Electrons at fillings 1/6, 1/3 and 4/9 of a Landau level that is 90% n = 1 and 10% n = 0, above a metal gate

Spin-polarized electrons on the infinite plane are confined to a Landau level that is 90% n = 1 and 10% n = 0, with ν particles per flux quantum. Lengths are in magnetic lengths ℓ, and energies in e²/ℓ. A metal plane at distance 4 gives each charge an opposite image. The pair potential is v(r) = 1/r − 1/√(r² + 64), with transform v̂(k) = 2π(1 − exp(−8k))/k. The level's form factor is F = 1 − (9/20)x, with x = k². We bound ε, the least interaction energy per particle less the uniform mean field, in this projected model.

Bounds are rounded outwards: lower ones and their terms down, and upper ones (the trial states' energies) up. Gaps and percentages come from the printed numbers.

The guiding centres Rⱼ have a structure factor s = ⟨|Σⱼ exp(ik·Rⱼ)|²⟩/N ≥ 0, averaged over angles and without the mean density's peak. Write x = k² and [f] = ∫s f exp(−x/2) dx. A particle has on average aₘ = 2ν − 2(−1)ᵐ + [Lₘ] ≥ 0 partners of relative angular momentum m, with Laguerre's Lₘ(x). The statistics make aₘ = 0 for even m. With U = (1 − (9/20)x)² v̂/(4π), ε = ε₀ + [U]/2, where ε₀ = −½∫U exp(−x/2) dx = −0.38335, rounded down. Since s ≥ 0, any W ≤ U has [W] ≤ [U]. A certificate is a W whose moment the constraints bound from below. Interval arithmetic proves each inequality for all x > 0.

Those are the pair constraints. For three-fermion operators O, ⟨O†O + OO†⟩ ≥ 0 gives matrix conditions on the same unknowns. T2 is for a pair with odd m and a hole with angular momentum j about it, up to some m + j. Its diagonal is aₘ/4 + [ψ] ≥ 1, where ψ = 2(i!/(i + l)!) xˡ Lᵢ⁽ˡ⁾(x)² exp(−x/2), i = min(m, j) and l = |m − j|. T1 is for three particles, up to some total angular momentum, and starts with 3a₁ + a₃ ≥ 16 − 16/(3ν).

ν = 1/6.
W = 0.188L₀ + 0.076L₁ + 0.106L₂ + 0.022L₃ = 0.392 − 0.354x + 0.172x²/2 − 0.022x³/6 ≤ U

x | 0.5 | 1 | 1.6 | 4 | 7.4 | 10 | 15
U | 0.4232 | 0.1512 | 0.0310 | 0.1600 | 0.9979 | 1.937 | 4.268
W | 0.2360 | 0.1203 | 0.0307 | 0.1173 | 0.9959 | 1.785 | 2.057

So [W] = 0.392 − 0.784ν + 0.076a₁ + 0.022a₃, and ε ≥ −0.38335 + 0.13066 = −0.25269.

ν = 1/3. Use T2 for m = 1 and j = 2, with ψ = x(2 − x)² exp(−x/2). The optimum with pair constraints alone violates it, with a₁/4 + [ψ] = 0.767.
W = 0.1038L₀ + 0.027975L₁ + 0.072L₂ + 0.0057L₃ + 0.0243ψ = 0.209475 − 0.189075x + 0.0891x²/2 − 0.0057x³/6 + 0.0243ψ ≤ U

x | 0.5 | 1 | 2.4 | 4 | 5.7 | 12.5
U | 0.4232 | 0.1512 | 0.0021 | 0.1600 | 0.5129 | 3.025
W | 0.1472 | 0.0787 | 0.0020 | 0.1578 | 0.5129 | 3.016

So [W] = 0.30855 − 0.41895ν + 0.0219a₁ + 0.0057a₃ + 0.0243(a₁/4 + [ψ] − 1), and ε ≥ −0.38335 + 0.08445 = −0.29890.

ν = 4/9. Use T2 for m = 1 and j = 2, with ψ = x(2 − x)² exp(−x/2). The optimum with pair constraints alone violates it, with a₁/4 + [ψ] = 0.725.
W = 0.119L₀ + 0.03325L₁ + 0.08L₂ + 0.01L₃ + 0.013ψ = 0.24225 − 0.22325x + 0.11x²/2 − 0.01x³/6 + 0.013ψ ≤ U

x | 0.5 | 1 | 2.2 | 4 | 7.5 | 10 | 15
U | 0.4232 | 0.1512 | 0.00003 | 0.1600 | 1.030 | 1.937 | 4.268
W | 0.1556 | 0.0802 | −0.0001 | 0.1507 | 1.028 | 1.899 | 3.662

So [W] ≥ 0.14916 + 0.013(a₁/4 + [ψ] − 1) + 0.01(3a₁ + a₃ − 4), and ε ≥ −0.38335 + 0.07458 = −0.30877.

Upper bounds come from Hartree–Fock states. Uniform occupation gives νε₀, and each density wave adds its direct energy less its exchange.

State | ν = 1/6 | ν = 1/3 | ν = 4/9
uniform occupation | −0.0638 | −0.1277 | −0.1703
stripes | −0.1823 (period 5.5) | −0.2444 (period 4.8) | −0.2711 (period 4.7)
triangular Wigner crystal | −0.2178 | −0.2621 | −0.2758
triangular crystal of 2-particle bubbles | −0.1378 | −0.2460 | −0.2768
triangular crystal of 3-particle bubbles | – | −0.2085 | −0.2609

Optimized lower bounds follow, first from the pair constraints up to a given m, and last with one group of them left out.

Constraints | ν = 1/6 | ν = 1/3 | ν = 4/9 | Time
s ≥ 0 alone | −0.3834 | −0.3834 | −0.3834 | –
m ≤ 1 | −0.3834 | −0.3834 | −0.3834 | 0.05 s
m ≤ 3 | −0.2524 | −0.3024 | −0.3189 | 0.06 s
m ≤ 5 | −0.2357 | −0.3024 | −0.3165 | 0.07 s
m ≤ 7 | −0.2315 | −0.3024 | −0.3165 | 0.1 s
m ≤ 11 | −0.2308 | −0.3008 | −0.3150 | 0.1 s
m ≤ 15 | −0.2307 | −0.3001 | −0.3146 | 0.2 s
m ≤ 19 | −0.2305 | −0.3000 | −0.3146 | 0.2 s
pairs and T1 to 15 | −0.2305 | −0.3000 | −0.3050 | 0.4 s
pairs and T2 to 4 | −0.2305 | −0.2967 | −0.3122 | 0.3 s
pairs and T2 to 10 | −0.2304 | −0.2871 | −0.3034 | 0.6 s
pairs and T1 to 15 and T2 to 16 | −0.2301 | −0.2847 | −0.3008 | 2.6 s
m ≤ 19 without the statistics' zeros | −0.2306 | −0.3017 | −0.3185 | –
m ≤ 19 without aₘ ≥ 0 | −0.2802 | −0.3009 | −0.3146 | –

With gaps relative to the best trial state's gain over uniform occupation:
At ν = 1/6, −0.2301 ≤ ε ≤ −0.2178 (8.0%); T1 and T2 close 3.1% of the gap that pairs leave.
At ν = 1/3, −0.2847 ≤ ε ≤ −0.2621 (17%); T1 and T2 close 40% of the gap that pairs leave.
At ν = 4/9, −0.3008 ≤ ε ≤ −0.2768 (23%); T1 and T2 close 37% of the gap that pairs leave.

The first amplitudes at the relaxations' optima are uncertified, and 0 means under 0.0005.

m | 1 | 3 | 5 | 7
pseudopotential Vₘ | 0.325 | 0.200 | 0.125 | 0.0911
ν = 1/6: aₘ with pair constraints | 0 | 0 | 0 | 0
with T1 and T2 | 0 | 0 | 0 | 0
in the best trial state | 0.002 | 0.05 | 0.29 | 0.81
ν = 1/3: aₘ with pair constraints | 0.12 | 0 | 5.10 | 1.19
with T1 and T2 | 0.04 | 1.33 | 2.47 | 1.38
in the best trial state | 0.28 | 1.40 | 2.08 | 1.52
ν = 4/9: aₘ with pair constraints | 0.89 | 0.28 | 5.13 | 1.70
with T1 and T2 | 0.79 | 1.62 | 2.55 | 1.67
in the best trial state | 1.26 | 1.22 | 1.97 | 2.29